Free energy of the Ising antiferromagnet in a field on the NbO net

The infinite NbO net has sites A, B and C in each cell (x,y,z). The bonds are A–B, A–B(−1,−1,0), A–C, A–C(−1,0,−1), B–C(0,1,0), B–C(0,0,−1) and their translates, where a bare letter means cell 0. Each site has a spin + or −, and δᵢⱼ is 1 for equal spins and 0 otherwise, while uᵢ is 1 for + and 0 for −. The Boltzmann weight has a factor (2/3)^δᵢⱼ for each bond and 4^uᵢ for each site. Up to a shift of the energy's zero, that is H = −ΣJσᵢσⱼ − hΣσᵢ with βJ = −0.203 and βh = 0.693. Z sums these weights on a box of N sites with free boundaries. Bound p = lim (ln Z)/N, which is −βf per site.

Bounds are rounded outwards (lower ones down, upper ones up). Gaps and percentages come from the printed numbers.

Give the states +, − independent probabilities (9/13, 4/13) on every site. By Gibbs–Bogoliubov, p is at least any state's entropy plus its mean log weight, here 0.61724 + (194/169) ln(2/3) + (9/13) ln 4, so p ≥ 1.1115.

Order the sites by z, then y, then x, then letter, and write the weight as a product of one factor W per site, which depends on that site and on a few earlier ones, its shield. Summing over the last site turns its W into a number R(shield), and so on backwards, so each site multiplies Z by between min R and max R. Moving a positive factor from some sites in one W to their translates in another leaves p unchanged, and can make R more even. Each site is numbered 0, and its shield 1, 2, … is the first k of its list.
A: B(−1,−1,0), C(−1,0,−1), B(0,−1,0), C(0,0,−1), C(0,1,−1), C(−1,0,0), C(0,−1,0), B(−1,0,0), C(1,1,−1), C(−1,1,−1), C(−1,−1,0), B(1,−1,0)
B: A, C(0,0,−1), C(0,1,−1), C(1,1,−1), B(−1,0,0), C(−1,1,−1), C(1,2,−1), C(1,0,−1), C(−1,0,0), B(0,−1,0), C(0,2,−1), C(2,2,−1)
C: A, B(0,−1,0), C(−1,0,0), C(0,−1,0), C(−1,−1,0), B, B(1,−1,0), C(1,−1,0), B(−1,0,0), C(−2,−1,0), C(−1,−2,0), C(0,0,−1)

With nothing moved, only the sites that interact with site 0 matter.
A: W = (2/3)^(δ₀₁ + δ₀₂) · 4^u₀, so R(++) = 16/9 + 1 = 25/9, R(+−) = R(−+) = 8/3 + 2/3 = 10/3, R(−−) = 4 + 4/9 = 40/9.
B: W = (2/3)^(δ₀₁ + δ₀₂) · 4^u₀, so R(++) = 16/9 + 1 = 25/9, R(+−) = R(−+) = 8/3 + 2/3 = 10/3, R(−−) = 4 + 4/9 = 40/9.
C: W = (2/3)^(δ₀₁ + δ₀₂) · 4^u₀, so R(++) = 16/9 + 1 = 25/9, R(+−) = R(−+) = 8/3 + 2/3 = 10/3, R(−−) = 4 + 4/9 = 40/9.
Hence 25/9 × 25/9 × 25/9 ≤ e^(3p) ≤ 40/9 × 40/9 × 40/9, and 1.021 ≤ p ≤ 1.492.

At k = 2, move factors from 1 of A to 0 of B; 2 of A to 0 of C; 1 of B to 0 of A; 2 of B to 0 of C; 1 of C to 0 of A and 2 of C to 0 of B.
A: W = (2/3)^(δ₀₁ + δ₀₂) · 4^u₀ · (6/5)^(−2u₀ + u₁ + u₂), so R(++) = 16/9 + 36/25 = 724/225, R(+−) = R(−+) = 20/9 + 4/5 = 136/45, R(−−) = 25/9 + 4/9 = 29/9.
B: W = (2/3)^(δ₀₁ + δ₀₂) · 4^u₀ · (5/6)^(2u₀ − u₁ − u₂), so R(++) = 16/9 + 36/25 = 724/225, R(+−) = R(−+) = 20/9 + 4/5 = 136/45, R(−−) = 25/9 + 4/9 = 29/9.
C: W = (2/3)^(δ₀₁ + δ₀₂) · 4^u₀ · (5/6)^(2u₀ − u₁ − u₂), so R(++) = 16/9 + 36/25 = 724/225, R(+−) = R(−+) = 20/9 + 4/5 = 136/45, R(−−) = 25/9 + 4/9 = 29/9.
Hence 136/45 × 136/45 × 136/45 ≤ e^(3p) ≤ 29/9 × 29/9 × 29/9, and 1.105 ≤ p ≤ 1.171.

Next, arbitrary moved factors are optimized for each side separately, the lower one by a local search. The upper bound is then the Markov entropy decomposition, which replaces the entropy per site by that of a site given its shield. Gaps are relative to Δ = p − 0.9808, the gain over uniformly random states, which is 0.161 at the midpoint of the best bounds.
k | shield states | p ≥ | p ≤ | gap/Δ | time
2 | 12 | 1.128 | 1.170 | 26% | 0.2 s
3 | 24 | 1.134 | 1.154 | 12% | 0.2 s
4 | 48 | 1.1383 | 1.1447 | 4.0% | 0.2 s
5 | 96 | 1.1392 | 1.1437 | 2.8% | 0.3 s
6 | 192 | 1.1405 | 1.1432 | 1.7% | 0.4 s
8 | 768 | 1.1409 | 1.1423 | 0.87% | 1 s
10 | 3,072 | 1.14121 | 1.14183 | 0.39% | 6 s
12 | 12,288 | 1.14138 | 1.14171 | 0.20% | 29 s

Adding C(0,0,−1) for A, C(1,1,−1) for B and C(0,−1,0) for C at k = 4 divides the gap by 3.1, while adding C(0,1,−1) for A, B(−1,0,0) for B and C(−1,−1,0) for C at k = 5 removes 30% of it. The Bethe approximation, 1.14151, is not excluded by the bounds. At k = 6, the upper bound is 1.492 with nothing moved, 1.1692 with one-site factors, 1.1436 with pairs and 1.1432 with triples, as with all factors.

The local distribution that attains the k = 12 upper bound has, uncertified, ⟨δᵢⱼ⟩ = 0.484 and ⟨uᵢ⟩ = 0.672, against 0.574 and 0.692 in the product state. With the weight 4^(uᵢ) changed to w^(uᵢ), the bounds on p are these.
w | product state ≥ | k = 6 ≥ | k = 6 ≤
5/3 | 0.561 | 0.5981 | 0.6034
5/2 | 0.803 | 0.8374 | 0.8416
3 | 0.919 | 0.9518 | 0.9553
4 | 1.111 | 1.1405 | 1.1432
5 | 1.267 | 1.2938 | 1.2959
6 | 1.400 | 1.4236 | 1.4251
10 | 1.791 | 1.80769 | 1.80830